Energy bounds for the spin-½ XXZ chain with bonds from the substitution A → AABB, B → AA

An infinite chain has spins Sₙ of length ½ (ħ = 1). A bond of type A adds SˣₙSˣₙ₊₁ + SʸₙSʸₙ₊₁ + 2 SᶻₙSᶻₙ₊₁ to H, and one of type B adds 0.75 (SˣₙSˣₙ₊₁ + SʸₙSʸₙ₊₁) + 1.5 SᶻₙSᶻₙ₊₁. The letters are those of the infinite word that A → AABB, B → AA generates. Bound the ground-state energy per site, e.

Bounds are rounded outwards (lower ones down, upper ones up). Gaps come from the printed bounds.

The word begins AABBAABBAAAAAABBAABBAAAA. The letter counts transform by [[2, 2], [2, 0]], with leading eigenvalue 1 + √5, so A and B have frequencies (−1 + √5)/2 and (3 − √5)/2. Counting longer words in the substituted ones gives theirs likewise. Share each term equally among the windows of three spins that hold it. H is the sum of the windows' operators, so e is at least the mean of their lowest levels.

bonds | frequency | operator | lowest level
AA | (−5 + 3√5)/4 | 0.5 (Sˣ₁Sˣ₂ + Sʸ₁Sʸ₂) + Sᶻ₁Sᶻ₂ + 0.5 (Sˣ₂Sˣ₃ + Sʸ₂Sʸ₃) + Sᶻ₂Sᶻ₃ | −(1 + √3)/4 ≈ −0.6830
AB | (3 − √5)/4 | 0.5 (Sˣ₁Sˣ₂ + Sʸ₁Sʸ₂) + Sᶻ₁Sᶻ₂ + 0.375 (Sˣ₂Sˣ₃ + Sʸ₂Sʸ₃) + 0.75 Sᶻ₂Sᶻ₃ | −(7 + 3√17)/32 ≈ −0.6053
BA | (3 − √5)/4 | 0.375 (Sˣ₁Sˣ₂ + Sʸ₁Sʸ₂) + 0.75 Sᶻ₁Sᶻ₂ + 0.5 (Sˣ₂Sˣ₃ + Sʸ₂Sʸ₃) + Sᶻ₂Sᶻ₃ | −(7 + 3√17)/32 ≈ −0.6053
BB | (3 − √5)/4 | 0.375 (Sˣ₁Sˣ₂ + Sʸ₁Sʸ₂) + 0.75 Sᶻ₁Sᶻ₂ + 0.375 (Sˣ₂Sˣ₃ + Sʸ₂Sʸ₃) + 0.75 Sᶻ₂Sᶻ₃ | −(3 + 3√3)/16 ≈ −0.5123

So e ≥ −0.6208.

From above, cut the chain into blocks in symmetrized ground states, so that cut bonds average to zero. For example, open blocks have ground energies −1.000 for A, −0.750 for B, −2.186 for AAA, −1.964 for AAB and −1.869 for ABB. Optimized cuts give e ≤ −0.452 for blocks of up to 2 spins, −0.504 for 4, −0.514 for 6, −0.527 for 8, −0.529 for 10, −0.537 for 12 and −0.538 for 14. With up to six, the main blocks are AABBA (46% of the spins), AAAAB (35%) and BBAAB (11%). After 6 substitutions A and B become blocks of 1344 and 832 spins that tile the chain with the frequencies of A and B. On them, matrix-product states of bond dimension 16 have energies of at most −751.59 and −464.75, so the mean energy over the mean length gives e ≤ −0.559.

In the optimized lower bounds below, each window may pass to the next any operator on their common spins, which can beat the shares printed above. A gap is the distance to −0.559, as a fraction of |e| ≈ 0.559.

spins | words | equal shares | gap | optimized | gap | time
3 | 4 | −0.6208 | 11% | −0.6208 | 11% | 0.09 s
4 | 5 | −0.660 | 18% | −0.618 | 11% | 0.2 s
5 | 7 | −0.600 | 7.3% | −0.582 | 4.1% | 0.4 s
6 | 9 | −0.616 | 10% | −0.582 | 4.1% | 1 s
7 | 11 | −0.589 | 5.4% | −0.571 | 2.1% | 12 s

Hence −0.571 ≤ e ≤ −0.559. The lower bound comes from the optimized windows of seven spins in this table, by a separate certificate that is not printed.